Temple's inequality by Wick ordering in two dimensions

(a) A particle in two dimensions has H = −∇² + V with V = x⁴/2 + y⁴ − xy/5 + 4y² (ħ²/2m = 1). E₀ is its lowest energy. Enclose E₀ from the mean and variance of H in a Gaussian.
(b) As in (a), with V = x⁴/2 + y⁴ + x² − xy/5 + 4y².
(c) As in (a), with V = x⁴/2 + y⁴ + 4x² − xy/5 + 4y².

Bounds are rounded outwards (lower ones down, upper ones up), and energy variances are rounded up. Gaps and percentages come from the rounded numbers as printed.

(a) The ground state is unchanged by every reversal of coordinates that keeps V; let E₁ be the next such level. With V₀ = 9x²/4 + 4y²,
  V − V₀ = (1/2)(x² − y²/2 − 9/4)² + (7/8)(y² − 9/14)² + (1/2)(xy − 1/5)² − 2039/700
V₀'s first such excited state is the one that grows as x² times its Gaussian, at 3/2 + 2 + 3 + 3 = 19/2, so E₁ ≥ 19/2 − 2039/700 > 13/2 = ρ. If E₁ ≥ ρ, then (H − E₀)(H − ρ) ≥ 0, so a state of mean energy η < ρ and variance σ² gives Temple's bounds η − σ²/(ρ − η) ≤ E₀ ≤ η.

If a Gaussian φ² gives x the variance α, the Wick powers :x²: = x² − α, :x³: = x³ − 3αx and :x⁴: = x⁴ − 6αx² + 3α² are orthogonal, with ⟨(:xⁿ:)²⟩ = n!αⁿ. Mixed powers are their products. In them, the constant term of Hφ/φ is η and the rest gives σ².

Take φ = e^(−x²/2 − y²), with variances (1/2, 1/4). Then
  Hφ/φ = x⁴/2 + y⁴ − x² − xy/5 + 3
    = (1/2):x⁴: + :y⁴: + (1/2):x²: − (1/5):xy: + (3/2):y²: + 49/16
  σ² = (1/2)²(3/2) + (3/32) + (1/2)²(1/2) + (1/5)²(1/8) + (3/2)²(1/8) ≤ 0.88
with 43% of that from :x⁴:. So η = 49/16 and E₀ ≥ 49/16 − 0.88/(13/2 − 49/16) = 5613/2000 > 2.806.

Take φ = e^(−5x²/8 − 9y²/8), with variances (2/5, 2/9). Then
  Hφ/φ = x⁴/2 + y⁴ − 25x²/16 − xy/5 − 17y²/16 + 7/2
    = (1/2):x⁴: + :y⁴: − (29/80):x²: − (1/5):xy: + (13/48):y²: + 8173/2700
  σ² = (1/2)²(384/625) + (128/2187) + (29/80)²(8/25) + (1/5)²(4/45) + (13/48)²(8/81) ≤ 0.265
with 58% of that from :x⁴:. So η = 8173/2700 and E₀ ≥ 8173/2700 − 0.265/(13/2 − 8173/2700) > 2.950.

So 2.950 ≤ E₀ ≤ 3.028, a gap of 2.6% of the zero-point energy. Numerically (uncertified) E₀ ≈ 2.9998. On the same scale the lower bounds 2.806 and 2.950 miss it by 6.5% and 1.7%, and the upper bounds 3.063 and 3.028 by 2.1% and 0.94%.

(b) With V₀ = 9x²/4 + 4y²,
  V − V₀ = (1/2)(x² − y²/2 − 5/4)² + (7/8)(y² − 5/14)² + (1/2)(xy − 1/5)² − 639/700
V₀'s first such excited state is the one that grows as x² times its Gaussian, at 3/2 + 2 + 3 + 3 = 19/2, so E₁ ≥ 19/2 − 639/700 > 17/2 = ρ.

Take φ = e^(−3x²/4 − 5y²/4), with variances (1/3, 1/5). Then
  Hφ/φ = x⁴/2 + y⁴ − 5x²/4 − xy/5 − 9y²/4 + 4
    = (1/2):x⁴: + :y⁴: − (1/4):x²: − (1/5):xy: − (21/20):y²: + 171/50
  σ² = (1/2)²(8/27) + (24/625) + (1/4)²(2/9) + (1/5)²(1/15) + (21/20)²(2/25) ≤ 0.218
with 40% of that from :y²:. So η = 171/50 and E₀ ≥ 171/50 − 0.218/(17/2 − 171/50) = 42889/12700 > 3.377.

Take φ = e^(−3x²/4 − 9y²/8), with variances (1/3, 2/9). Then
  Hφ/φ = x⁴/2 + y⁴ − 5x²/4 − xy/5 − 17y²/16 + 15/4
    = (1/2):x⁴: + :y⁴: − (1/4):x²: − (1/5):xy: + (13/48):y²: + 737/216
  σ² = (1/2)²(8/27) + (128/2187) + (1/4)²(2/9) + (1/5)²(2/27) + (13/48)²(8/81) ≤ 0.157
with 47% of that from :x⁴:. So η = 737/216 and E₀ ≥ 737/216 − 0.157/(17/2 − 737/216) > 3.381.

So 3.381 ≤ E₀ ≤ 3.413, a gap of 0.94% of the zero-point energy. Numerically (uncertified) E₀ ≈ 3.4003. On the same scale the lower bounds 3.377 and 3.381 miss it by 0.69% and 0.57%, and the upper bounds 3.420 and 3.413 by 0.58% and 0.37%.

(c) With V₀ = 4x² + 4y²,
  V − V₀ = (1/2)(x² − y²)² + y⁴/2 + (xy − 1/10)² − 1/100
V₀'s first such excited state is the one that grows as x² times its Gaussian, at 2 + 2 + 4 + 4 = 12, so E₁ ≥ 12 − 1/100 > 119/10 = ρ.

Take φ = e^(−x² − 5y²/4), with variances (1/4, 1/5). Then
  Hφ/φ = x⁴/2 + y⁴ − xy/5 − 9y²/4 + 9/2
    = (1/2):x⁴: + :y⁴: + (3/4):x²: − (1/5):xy: − (21/20):y²: + 3411/800
  σ² = (1/2)²(3/32) + (24/625) + (3/4)²(1/8) + (1/5)²(1/20) + (21/20)²(2/25) ≤ 0.223
with 40% of that from :y²:. So η = 3411/800 and E₀ ≥ 3411/800 − 0.223/(119/10 − 3411/800) > 4.2345.

Take φ = e^(−13x²/12 − 7y²/6), with variances (3/13, 3/14). Then
  Hφ/φ = x⁴/2 + y⁴ − 25x²/36 − xy/5 − 13y²/9 + 9/2
    = (1/2):x⁴: + :y⁴: − (1/468):x²: − (1/5):xy: − (10/63):y²: + 70353/16562
  σ² = (1/2)²(1944/28561) + (243/4802) + (1/468)²(18/169) + (1/5)²(9/182) + (10/63)²(9/98) ≤ 0.072
with 70% of that from :y⁴:. So η = 70353/16562 and E₀ ≥ 70353/16562 − 0.072/(119/10 − 70353/16562) > 4.2384.

So 4.2384 ≤ E₀ ≤ 4.2479, a gap of 0.22% of the zero-point energy. Numerically (uncertified) E₀ ≈ 4.24399. On the same scale the lower bounds 4.2345 and 4.2384 miss it by 0.22% and 0.13%, and the upper bounds 4.2638 and 4.2479 by 0.47% and 0.092%.